Concavity between exact solutions for a linear rotor in an axial field

(a) A linear rotor has H = L² + V with V = −5 cos θ − cos²θ, in units of its rotational constant. E₀ is its lowest energy with L_z = 1. Enclose E₀ using nearby potentials whose lowest states are known in closed form.
(b) As in (a), with V = −(15/2) cos θ − (9/4) cos²θ.
(c) As in (a), with V = −15 cos θ − 9 cos²θ.

Bounds, including those on roots, are rounded outwards (lower ones down, upper ones up). Gaps and percentages come from the rounded numbers as printed.

(a) Writing ψ = f(θ) sin θ e^(iϕ) turns H into −∇² + V on f, where ∇²f = f″ + 3f′ cot θ, with weight sin³θ, and V gains the constant 2. With c = cos θ ∈ [−1, 1] and the constant 2 included, V = −c² − 5c + 2.

Let λ be the coefficient of c in V, here −5. The lowest level E(λ) is a minimum of linear functions, so it is concave. With φ = e^c,
  Hφ = [(λ + 4)c + 1]φ
  H(cφ) = [(λ + 6)c² + 5c − 2]φ
  H(c²φ) = [(λ + 8)c³ + 11c² − 4c − 2]φ
At λ = −2N − 4, H keeps polynomials of degree N in c, times φ. The N + 1 eigenfunctions so found have at most N nodes in 0 < θ < π, so they are the lowest.

N = 0, λ = −4: E = 1.

N = 1, λ = −6: the matrix [[1, −2], [−2, 5]] has the characteristic polynomial E² − 6E + 1, with lowest root 3 − 2√2, between 0.1715 and 0.1716.

N = 2, λ = −8: the matrix [[1, −2, −2], [−4, 5, −4], [0, −2, 11]] has the characteristic polynomial E³ − 17E² + 55E + 57, with lowest root between −0.8191 and −0.819.

The chord from N = 0 to 1 lies under the curve, so E₀ ≥ (1/2)(1) + (1/2)(0.1715) ≥ 0.5857. The chord from N = 2 to 1, continued, lies over it: E₀ ≤ (3/2)(0.1716) − (1/2)(−0.8191) ≤ 0.667.

A trial state does better. Take f = 1 + 4c/3 + 2c²/3, so that f′ = (−4c/3 − 4/3) sin θ. Averaging over the normalized measure, ⟨cⁿ⁺²⟩/⟨cⁿ⟩ = (n + 1)/(n + 5) and odd moments vanish, so ⟨c²⟩ = 1/5, ⟨c⁴⟩ = 3/35 and ⟨c⁶⟩ = 1/21. Then
  norm = ⟨4c⁴/9 + 16c³/9 + 28c²/9 + 8c/3 + 1⟩ = 4/105 + 28/45 + 1 = 523/315
  kinetic = ⟨−16c⁴/9 − 32c³/9 + 32c/9 + 16/9⟩ = −16/105 + 16/9 = 512/315
  potential = ⟨−4c⁶/9 − 4c⁵ − 100c⁴/9 − 44c³/3 − 73c²/9 + c/3 + 2⟩ = −4/189 − 20/21 − 73/45 + 2 = −563/945
and E₀ ≤ (512/315 − 563/945)/(523/315) = 973/1569 < 0.6202.

So 0.5857 ≤ E₀ ≤ 0.6202, a gap of 0.52% of the height above the bottom of the well (6.61). Numerically (uncertified) E₀ ≈ 0.61045. On the same scale the lower bound misses it by 0.37%, and the upper bounds 0.6670 and 0.6202 by 0.86% and 0.15%.

(b) With c = cos θ ∈ [−1, 1] and the constant 2 included, V = −9c²/4 − 15c/2 + 2.

Let λ be the coefficient of c in V, here −15/2. With φ = e^(3c/2),
  Hφ = [(λ + 6)c − 1/4]φ
  H(cφ) = [(λ + 9)c² + 15c/4 − 3]φ
  H(c²φ) = [(λ + 12)c³ + 39c²/4 − 6c − 2]φ
At λ = −3N − 6, H keeps polynomials of degree N in c, times φ.

N = 0, λ = −6: E = −1/4.

N = 1, λ = −9: the matrix [[−1/4, −3], [−3, 15/4]] has the characteristic polynomial E² − 7E/2 − 159/16, with lowest root 7/4 − √13, between −1.8556 and −1.8555.

N = 2, λ = −12: the matrix [[−1/4, −3, −2], [−6, 15/4, −6], [0, −3, 39/4]] has the characteristic polynomial E³ − 53E²/4 − 45E/16 + 13833/64, with lowest root between −3.6594 and −3.6593.

The chord from N = 0 to 1 lies under the curve, so E₀ ≥ (1/2)(−0.25) + (1/2)(−1.8556) ≥ −1.0528. The chord from N = 2 to 1, continued, lies over it: E₀ ≤ (3/2)(−1.8555) − (1/2)(−3.6594) ≤ −0.9535.

A trial state does better. Take f = 1 + 2c + 3c²/2, so that f′ = (−3c − 2) sin θ. Averaging over the normalized measure, ⟨cⁿ⁺²⟩/⟨cⁿ⟩ = (n + 1)/(n + 5) and odd moments vanish, so ⟨c²⟩ = 1/5, ⟨c⁴⟩ = 3/35 and ⟨c⁶⟩ = 1/21. Then
  norm = ⟨9c⁴/4 + 6c³ + 7c² + 4c + 1⟩ = 27/140 + 7/5 + 1 = 363/140
  kinetic = ⟨−9c⁴ − 12c³ + 5c² + 12c + 4⟩ = −27/35 + 1 + 4 = 148/35
  potential = ⟨−81c⁶/16 − 243c⁵/8 − 225c⁴/4 − 99c³/2 − 73c²/4 + c/2 + 2⟩ = −27/112 − 135/28 − 73/20 + 2 = −537/80
and E₀ ≤ (148/35 − 537/80)/(363/140) = −1391/1452 < −0.9579.

So −1.0528 ≤ E₀ ≤ −0.9579, a gap of 1.1% of the height above the bottom of the well (8.73). Numerically (uncertified) E₀ ≈ −1.02137. On the same scale the lower bound misses it by 0.36%, and the upper bounds −0.9535 and −0.9579 by 0.78% and 0.73%.

(c) With c = cos θ ∈ [−1, 1] and the constant 2 included, V = −9c² − 15c + 2.

Let λ be the coefficient of c in V, here −15. With φ = e^(3c),
  Hφ = [(λ + 12)c − 7]φ
  H(cφ) = [(λ + 18)c² − 3c − 6]φ
  H(c²φ) = [(λ + 24)c³ + 3c² − 12c − 2]φ
At λ = −6N − 12, H keeps polynomials of degree N in c, times φ.

N = 0, λ = −12: E = −7.

N = 1, λ = −18: the matrix [[−7, −6], [−6, −3]] has the characteristic polynomial E² + 10E − 15, with lowest root −5 − 2√10, between −11.3246 and −11.3245.

N = 2, λ = −24: the matrix [[−7, −6, −2], [−12, −3, −12], [0, −6, 3]] has the characteristic polynomial E³ + 7E² − 153E − 207, with lowest root between −15.8361 and −15.836.

The chord from N = 0 to 1 lies under the curve, so E₀ ≥ (1/2)(−7) + (1/2)(−11.3246) ≥ −9.1623. The chord from N = 2 to 1, continued, lies over it: E₀ ≤ (3/2)(−11.3245) − (1/2)(−15.8361) ≤ −9.0687.

A rough trial state does no better. Take f = 1 + 6c + 7c², so that f′ = (−14c − 6) sin θ. Averaging over the normalized measure, ⟨cⁿ⁺²⟩/⟨cⁿ⟩ = (n + 1)/(n + 5) and odd moments vanish, so ⟨c²⟩ = 1/5, ⟨c⁴⟩ = 3/35 and ⟨c⁶⟩ = 1/21. Then
  norm = ⟨49c⁴ + 84c³ + 50c² + 12c + 1⟩ = 21/5 + 10 + 1 = 76/5
  kinetic = ⟨−196c⁴ − 168c³ + 160c² + 168c + 36⟩ = −84/5 + 32 + 36 = 256/5
  potential = ⟨−441c⁶ − 1491c⁵ − 1612c⁴ − 690c³ − 89c² + 9c + 2⟩ = −21 − 4836/35 − 89/5 + 2 = −6124/35
and E₀ ≤ (256/5 − 6124/35)/(76/5) = −57/7 < −8.1428.

So −9.1623 ≤ E₀ ≤ −9.0687, a gap of 0.63% of the height above the bottom of the well (14.9). Numerically (uncertified) E₀ ≈ −9.13370. On the same scale the lower bound misses it by 0.19%, and the upper bounds −9.0687 and −8.1428 by 0.44% and 6.7%.